Is the CCSD density matrix that of any state? Thiophosgene (CSCl₂) with C–Cl1 at 2.5 Å, (8e, 8o)

The model geometry is planar C2v, with these bond lengths in Å: each C–Cl 1.73; C–S 1.60. Angle: Cl1–C–Cl2 111°. From there C–Cl1 is set to 2.5 Å, the pieces moving rigidly. H is the Coulomb Hamiltonian of 8 electrons in the 8 natural orbitals of a ¹A′ CASSCF/cc-pVDZ solution, with 24 inner orbitals (19 a′, 5 a″) kept full. This finite model is defined by its integrals in double precision, and its lower bounds say nothing about the continuum.

Orbitals (Cs labels; main atomic weights):
1 (a′): σ(C–Cl2, C–S); C 2s 43%, S 3p 35%
2 (a′): σ(C–Cl2, C–S); Cl2 3p 42%, C 2p 41%
3 (a″): π(C–S); S 3p 58%, C 2p 41%
4 (a′): σ(C–Cl1); Cl1 3p 59%, C 2p 30%
5 (a′): σ*(C–Cl1); Cl1 3p 38%, C 2p 34%
6 (a″): π*(C–S); C 2p 54%, S 3p 40%
7 (a′): σ*(C–Cl2); C 2p 37%, Cl2 3p 37%
8 (a′): σ*(C–S); S 3p 42%, C 2p 28%

The determinant Φ with occupations |22220000⟩ lies at −1354.2660 hartree. E is H's lowest singlet eigenvalue, in millihartree (mEh) from there, and −E will be called the correlation energy. Which positivity conditions do the CCSD moments break, and does that take the CCSD energy below E?

Energy bounds are rounded outwards (lower ones down, upper ones up), and the Hartree–Fock, MP2, CCSD and CCSD(T) energies towards E. The bounds' gaps, and the percentages that follow, come from the printed numbers.

⟨H⟩ is linear in the one- and two-electron density matrices (the moments), so its minimum under conditions that every state obeys is a lower bound, here certified in interval arithmetic. The minimizing moments are called the optimum. With annihilators a, occupations n = a†a and their total N, ⟨B†B⟩ ≥ 0 for any linear combination B of monomials aa (D), a†a† (Q) or a†a (G). For aaa (T1) or a†aa (T2), the three-electron terms cancel in ⟨B†B + BB†⟩ ≥ 0. The moments are spin-invariant, and obey the sum rules ⟨X(N − 8)⟩ = ⟨XS_z⟩ = 0 for X = 1 or a†a.

Full CI (924 ¹A′ functions) gives a state Ψ with the leading weights |22220000⟩ 0.852, |22202000⟩ 0.073, |22020200⟩ 0.027, |22111100⟩ 0.0063, |12120101⟩ 0.0056, |20220020⟩ 0.0045. Ψ proves E ≤ −141.256 and is numerically exact, so a lower bound's gap to that is its own slack. MP2, CCSD (iterated from the CISD amplitudes) and CCSD(T) are floating-point values for the same H, on the restricted Hartree–Fock solution that Φ relaxes to. Its HOMO–LUMO gap is 0.45 hartree. In mEh from Φ, it lies at −2.215, MP2 at −113.084, CCSD at −138.441 and CCSD(T) at −140.378.

The CCSD moments are symmetrized matrix elements between its left (Λ) and right states. They obey the sum rules and give its energy, but since the two states differ, squares need not be positive. Like the optima, they are uncertified. In this selection, n with no arrow counts both spins, and S is an orbital's spin.
rounded mean of | Ψ | CCSD | DQG+T1+T2 | DQG
n₁ | 1.974 | 1.975 | 1.973 | 1.963
n₂ | 1.970 | 1.971 | 1.969 | 1.964
n₃ | 1.915 | 1.919 | 1.913 | 1.897
n₄ | 1.831 | 1.839 | 1.830 | 1.824
n₅ | 0.172 | 0.164 | 0.173 | 0.183
n₆ | 0.087 | 0.082 | 0.089 | 0.101
n₇ | 0.027 | 0.026 | 0.028 | 0.036
n₈ | 0.025 | 0.023 | 0.026 | 0.032
a†₅↑a†₅↓a₄↓a₄↑ | −0.266 | −0.262 | −0.266 | −0.274
a†₆↑a†₆↓a₃↓a₃↑ | −0.168 | −0.165 | −0.169 | −0.179
a†₇↑a†₇↓a₂↓a₂↑ | −0.072 | −0.071 | −0.072 | −0.086
S₃·S₆ | −0.009 | −0.009 | −0.009 | −0.008
S₅·S₆ | −0.006 | −0.006 | −0.007 | −0.005

An eigenvalue is the least value of a condition's mean square over B with coefficients of norm 1. For the CCSD moments:
condition | eigenvalue | its operator B
D | −0.00045 | 0.64 a₆↓a₅↑ − 0.64 a₆↑a₅↓ − 0.27 a₈↓a₆↑ + 0.27 a₈↑a₆↓ + 0.14 a₇↓a₆↑ + …
Q | −0.00052 | 0.69 a†₃↑a†₄↓ − 0.69 a†₃↓a†₄↑ + 0.15 a†₁↑a†₃↓ − 0.15 a†₁↓a†₃↑ + …
G | −0.00070 | 0.53 a†₃↑a₆↑ − 0.53 a†₃↓a₆↓ + 0.43 a†₄↑a₅↑ − 0.43 a†₄↓a₅↓ − 0.10 a†₅↑a₄↑ + …
T1 | above −10⁻⁵ | –
T2 | −0.0011 | 0.46 n₅↑a₄↑ + 0.46 n₅↓a₄↑ − 0.40 n₄↓a₄↑ − 0.36 a†₄↓a₅↓a₅↑ + 0.15 n₈↑a₄↑ + …

CCSD violates D, for example on orbitals 5 [σ*(C–Cl1)], 6 [π*(C–S)] and 8 [σ*(C–S)]. Take B₁ = a₈↑a₆↑ and B₂ = a₆↑a₅↑.
rounded mean of | Ψ | CCSD
B₁†B₁ = n₆↑n₈↑ | 0.00236 | 0.00148
B₂†B₂ = n₅↑n₆↑ | 0.00380 | 0.00000
B₁†B₂ = −n₆↑a†₈↑a₅↑ | −0.00036 | −0.00037
In the last column B₂ has a mean square of about zero, which by Cauchy–Schwarz leaves no room for such a cross term. For B = B₁ + 3B₂, ⟨B†B⟩ = 0.00148 + 9×0.00000 − 6×0.00037 = −0.00074, against 0.03440 in Ψ.

CCSD violates Q, for example on orbitals 3 [π(C–S)], 4 [σ(C–Cl1)], 5 [σ*(C–Cl1)] and 6 [π*(C–S)]. Take B₁ = a†₅↑a†₆↓, B₂ = a†₅↓a†₆↑ and B₃ = a†₃↑a†₄↓.
rounded mean of | Ψ | CCSD
B₁†B₁ = (1−n₅↑)(1−n₆↓) = 1 − n₅↑ − n₆↓ + n₅↑n₆↓ | 0.87829 | 0.88077
B₂†B₂ = (1−n₅↓)(1−n₆↑) = 1 − n₅↓ − n₆↑ + n₅↓n₆↑ | 0.87829 | 0.88077
B₃†B₃ = (1−n₃↑)(1−n₄↓) = 1 − n₃↑ − n₄↓ + n₃↑n₄↓ | 0.00687 | 0.00333
B₁†B₂ = a₆↓a₅↑a†₅↓a†₆↑ = a†₅↓a†₆↑a₆↓a₅↑ | −0.00392 | −0.00398
B₁†B₃ = a₆↓a₅↑a†₃↑a†₄↓ = a†₃↑a†₄↓a₆↓a₅↑ | 0.03832 | 0.03911
B₂†B₃ = a₆↑a₅↓a†₃↑a†₄↓ = a†₃↑a†₄↓a₆↑a₅↓ | −0.04165 | −0.03962
For B = B₁ − B₂ − 20B₃, the last column gives ⟨B†B⟩ = 0.88077 + 0.88077 + 400×0.00333 + 2×0.00398 − 40×0.03911 − 40×0.03962 = −0.04770, against 1.31362 in Ψ.

CCSD violates G, for example on orbitals 3 [π(C–S)], 4 [σ(C–Cl1)], 5 [σ*(C–Cl1)], 6 [π*(C–S)] and 8 [σ*(C–S)]. Take B₁ = a†₆↑a₄↓, B₂ = a†₃↑a₈↓ and B₃ = a†₃↑a₅↓.
rounded mean of | Ψ | CCSD
B₁†B₁ = n₄↓(1−n₆↑) = n₄↓ − n₄↓n₆↑ | 0.87761 | 0.88008
B₂†B₂ = (1−n₃↑)n₈↓ = n₈↓ − n₃↑n₈↓ | 0.00478 | 0.00395
B₃†B₃ = (1−n₃↑)n₅↓ = n₅↓ − n₃↑n₅↓ | 0.00599 | 0.00224
B₁†B₂ = a†₄↓a₆↑a†₃↑a₈↓ = −a†₃↑a†₄↓a₈↓a₆↑ | 0.01076 | 0.00990
B₁†B₃ = a†₄↓a₆↑a†₃↑a₅↓ = a†₃↑a†₄↓a₆↑a₅↓ | −0.04165 | −0.03962
B₂†B₃ = (1 − n₃↑)a†₈↓a₅↓ | 0.00101 | 0.00105
For B = B₁ − 7B₂ + 18B₃, the last column gives ⟨B†B⟩ = 0.88008 + 49×0.00395 + 324×0.00224 − 14×0.00990 − 36×0.03962 − 252×0.00105 = −0.03013, against 1.14803 in Ψ.

The lower bounds L are:
conditions | L | gap over −E | seconds
DQ | −816.332 | 478% | 0.2
DQG | −159.830 | 13% | 0.3
DQG+T1 | −147.464 | 4.4% | 0.6
DQG+T1+T2 | −142.137 | 0.62% | 6.0
Each comes with an identity ⟨H⟩ − L = a sum of squares, which holds for any moments that obey the sum rules. Split by condition, the certificates found give, in mEh:
certificate | moments | D | Q | G | T1 | T2 | rounding | ⟨H⟩ − L
DQ | Ψ | 344.369 | 330.706 | – | – | – | 0.001 | 675.076
DQ | CCSD | 347.081 | 330.810 | – | – | – | 0.000 | 677.891
DQG | Ψ | 2.308 | 2.698 | 13.566 | – | – | 0.002 | 18.574
DQG | CCSD | 2.104 | 2.661 | 16.624 | – | – | 0.000 | 21.389
DQG+T1 | Ψ | 0.281 | 0.230 | 2.591 | 3.105 | – | 0.001 | 6.208
DQG+T1 | CCSD | 0.159 | 0.214 | 5.461 | 3.188 | – | 0.001 | 9.023
DQG+T1+T2 | Ψ | 0.007 | 0.024 | 0.297 | 0.000 | 0.551 | 0.002 | 0.881
DQG+T1+T2 | CCSD | 0.024 | 0.030 | 1.541 | 0.000 | 2.100 | 0.001 | 3.696

CCSD is at least 2.815 mEh above E (about 2.0% of −E), although no state has its moments. CCSD(T) is at least 0.878 mEh above E (about 0.62% of −E). MP2 is at least 28.172 mEh above E (about 20% of −E).